A spin glass with unequal bonds on the trellis lattice, repeating every 18 sites

The infinite trellis lattice has sites (0,0), (0,1), repeated with periods (2,0) and (1,2), with metric R² = x² + 3y². Spins σ = ±1 have H = −Σ J σσ′, with bonds on the pairs at R² = 3 and those at 4. The couplings have periods (6,0) and (3,6). A cell's sites are a (0,0), b (2,0), c (4,0), d (0,1), e (2,1), f (4,1), g (1,2), h (3,2), i (5,2), j (1,3), k (3,3), l (5,3), m (2,4), n (4,4), o (6,4), p (2,5), q (4,5), r (6,5). Two letters name a bond, which may cross into the next cell. Unless listed, J = 1.

Sample 1: J = −1 on ad, ap, br, cr, dg, fh, jl; J = 2 on cf, cp, di, hi, jo, ln, mp, no, qr; J = −3 on be, lo; J = 3 on df, jk, kl, mo.
Sample 2: J = −1 on ab, ad, nq; J = −2 on cp, di, fi; J = 2 on be, de, dg, eh, lo; J = −3 on ap; J = 3 on aq, eg, fh, gi, hk, il, jm, jo, mp, pr.
Sample 3: J = −1 on bc, fi, ln, mo; J = 2 on ac, aq, cp, jo, lo, pq; J = −3 on jk; J = 3 on be, bq, df, di, eh, km.
Sample 4: J = −1 on jk, kn, nq, qr; J = 2 on bc, fh, jl, ln, mp, pq; J = −3 on fi, hi; J = 3 on gh, jm, jo, no.

Bound each sample's ground-state energy per cell, E₀, over all configurations of the infinite lattice.

Per cell, E = −S + 2W, where S is the sum of the strengths |J|, and W is that sum over the broken (positive) terms. A loop with a negative product of J is frustrated: it must break a bond. If such loops are weighted so that those through each term add to at most its strength, their total weight is at most W. Those tried here repeat no letter, and loops must close in the infinite lattice.

Sample 1 has S = 66. Its shortest candidates have 3 terms (acp, apq, bqr, cpr, deg, dgi, efh, fhi, lno), and the best weights give W ≥ 7. Breaking ap, bq, cr, dg, fh, ln in every cell would pay for these, but gives abrq no break. Allowing up to 4, 5 terms (22, 36 candidates) gives 10, 11.
The certificate puts weight 1 on apq, bqr, cpr, deg, fhi, lno, acfd, bcfe, gilj, klon, lnqro. So E₀ ≥ −66 + 2·11 = −44.
Setting σ = −1 only on a, b breaks ac, aq, bc, bq, cr, dg, fh, jl, lo, so W = 11 and E₀ = −44. The shortest loops proved 64% of W. A ground state can break terms with spare strength only at zero density, and here these are ab, be, cp, df, di, eh, gh, hi, hk, jk, jm, jo, kl, km, mn, mo, mp.

Sample 2 has S = 75. Its shortest candidates have 3 terms (abq, apq, cpr, dgi, fhi), and the best weights give W ≥ 6. Breaking ab, cr, dg, hi, pq in every cell would pay for these, but gives acfd no break. Allowing up to 4, 5 terms (16, 32 candidates) gives 9, 10.
The certificate puts weight 2 on dgi; 1 on apq, abq, cpr, fhi, acfd, bcpr, norq, fhkli. So E₀ ≥ −75 + 2·10 = −55.
Setting σ = +1 only on a, q breaks ac, bq, cp, di, fi, pq, qr, so W = 10 and E₀ = −55. The shortest loops proved 60% of W.

Sample 3 has S = 65. Its shortest candidates have 3 terms (bcr, dfi, fhi, jkm, jmo, kln, lno), and the best weights give W ≥ 4. Breaking bc, fi, jm, ln in every cell would pay for these, but gives ghkj no break. Allowing up to 4, 5, 6, 7 terms (18, 30, 64, 126 candidates) gives 6, 6, 41/6, 7.
The certificate puts weight 1 on jkm; 1/2 on bcr, dfi, fhi, kln, lno, bcfe, ghkj, morp, ghilkj, cpmonqr, egiljkh, jknqpro. So E₀ ≥ −65 + 2·7 = −51.
Setting σ = +1 on the whole cell breaks bc, fi, jk, ln, mo, so W = 7 and E₀ = −51. The shortest loops proved 57% of W.

Sample 4 has S = 63. Its shortest candidates have 3 terms (bqr, dfi, jkm, kln, kmn), and the best weights give W ≥ 4. Breaking bq, df, jk, kn in every cell would pay for these, but gives abrq no break. Allowing up to 4, 5, 6, 7 terms (14, 28, 64, 134 candidates) gives 5, 13/2, 13/2, 7.
The certificate puts weight 1 on bqr, jkm, kln, dfig, acfid, abcronq, ghilnmj. So E₀ ≥ −63 + 2·7 = −49.
Setting σ = +1 only on i breaks di, gi, il, jk, kn, nq, qr, so W = 7 and E₀ = −49. The shortest loops proved 57% of W. Strength is spare on ap, bc, be, cp, de, ef, eg, eh, fh, fi, gh, hi, hk, jl, jm, jo, lo, mo, mp, no, pq, pr.

All this took 0.3 s, with the cell's loops already listed.